A moment hierarchy for spins 1 on a tube of 3 stacked hexagons

All 18 sites have spin s = 1. H = Σ J Sᵢ·Sⱼ over 30 bonds:
J = 1 on the path 1–2–…–6, the path 7–8–…–12, the path 13–14–…–18, 1–6, 1–7, 2–8, 3–9, 4–10, 5–11, 6–12, 7–12, 7–13, 8–14, 9–15, 10–16, 11–17, 12–18, 13–18
It has 3.9×10⁸ states and 24 site symmetries. Enclose its ground-state energy E₀.

Bounds are rounded outwards (lower ones down, upper ones up). Gaps and percentages come from the printed bounds.

Luttinger–Tisza. As a matrix, J + diag(μ) ⪰ 0 for μ = 3 on {1…6,13…18} and 4 on {7…12}. Then H + ½Σ μSᵢ² is a sum of squares, and E₀ ≥ −½Σ μ s(s+1) = −½(12×3×2 + 6×4×2) ≥ −60.000. With s² instead, unentangled states have ⟨H⟩ ≥ −30.000.

Or split H into solvable pieces and their symmetry images, and add up the minima. S(A) sums the spins on the sites A:
  0.5 S₇·S(1,8,12,13) ≥ −0.5×1×(4 + 1) = −2.5 [6 images]
  0.5 S₁·S(2,6,7) ≥ −0.5×1×(3 + 1) = −2 [12 images]
Pairs in several pieces get their full J: 2×0.5 = 1 on 1–2, 1–7, 7–8 (and pairs equivalent by symmetry). So E₀ ≥ −6×2.5 − 12×2 = −39. Luttinger–Tisza's optimum would make 0.5 S₇·S(1,8,12,13) ≈ −4.0, below its minimum.

Singlets on 1–6, 2–3, 4–5, 7–13, 8–14, 9–15, 10–16, 11–17, 12–18 give E₀ ≤ −9×2 = −18.

Matrix-product states of spin 0 keeping 10, 30, 100 and 300 multiplets (10 s) certify E₀ ≤ −36.066, −36.672, −36.762 and −36.765. From below, minimize ⟨H⟩ over moments that obey ⟨O†O⟩ ≥ 0 for O in a growing span of operators, and two commutator conditions that any ground state meets. Quadratics are Sᵢ·Sⱼ, Sᵢ×Sⱼ and the symmetric traceless tensors SᵢᵃSⱼᵇ (also with i = j). Gaps are relative to the best trial energy, −36.765:
  the identity and the 18 spins, which is Luttinger–Tisza with the best μ (14 moments, <0.1 s): E₀ ≥ −60.000, gap 63%
  + quadratics on the 30 bonds (128 moments, 0.1 s): E₀ ≥ −37.683, gap 2.5%
  + quadratics on 78 pairs within distance 2 (412 moments, 0.5 s): E₀ ≥ −37.226, gap 1.3%
  + quadratics on all 153 pairs (608 moments, 2 s): E₀ ≥ −37.057, gap 0.79%
  + ⟨[H, Sᵢ·Sⱼ×Sₖ]⟩ = 0 (608 moments, 2 s): E₀ ≥ −37.055, gap 0.79%
  + ⟨[O†, [H, O]]⟩ ≥ 0 (608 moments, 6 s): E₀ ≥ −36.987, gap 0.60%
  + Sᵢ(Sⱼ·Sₖ) and Sᵢ·Sⱼ×Sₖ on connected sites (2328 moments, 16 s): E₀ ≥ −36.821, gap 0.15%
So −2.0457 ≤ E₀/18 ≤ −2.0425. Entanglement gains at least −30 + 36.765 = 6.765, and the enclosure's width, 0.056, is 0.83% of that.

The quadratics gain 22.943 in reaching −37.057. That bound falls to −38.688 (7% of the gain lost) without Sᵢ·Sⱼ, falls to −44.825 (34% of the gain lost) without Sᵢ×Sⱼ and barely changes without the tensors.

Uncertified mean ⟨Sᵢ·Sⱼ⟩ in the last relaxation (trial state in brackets), for 102 of the 153 pairs:
  distance 1: −1.274 (−1.272) on 12 pairs like 1–2, −1.217 (−1.215) on 12 pairs like 1–7, −1.154 (−1.153) on 6 pairs like 7–8
  distance 2: 0.862 (0.864) on 12 pairs like 1–3, 0.908 (0.910) on 24 pairs like 1–8, 0.847 (0.852) on 6 pairs like 1–13, 0.832 (0.835) on 6 pairs like 7–9
  distance 3: −0.836 (−0.841) on 6 pairs like 1–4
  distance 4: 0.780 (0.786) on 12 pairs like 1–10
  distance 5: −0.768 (−0.781) on 6 pairs like 1–16
The pieces' gap of 6.1% arises as the trial state's unrounded correlations give 0.5 S₇·S(1,8,12,13) ≈ −2.37 against −2.5 and 0.5 S₁·S(2,6,7) ≈ −1.88 against −2.

With ⟨H⟩ at most the trial energy, quadratics and commutators certify that in any ground state ⟨Sᵢ·Sⱼ⟩, averaged over the 6 pairs like 7–8, is in [−1.201, −1.092], below the unentangled limit −1. Likewise S(S+1) ≤ 1.4, so the total spin is 0. As no loop is frustrated, Lieb–Mattis agrees.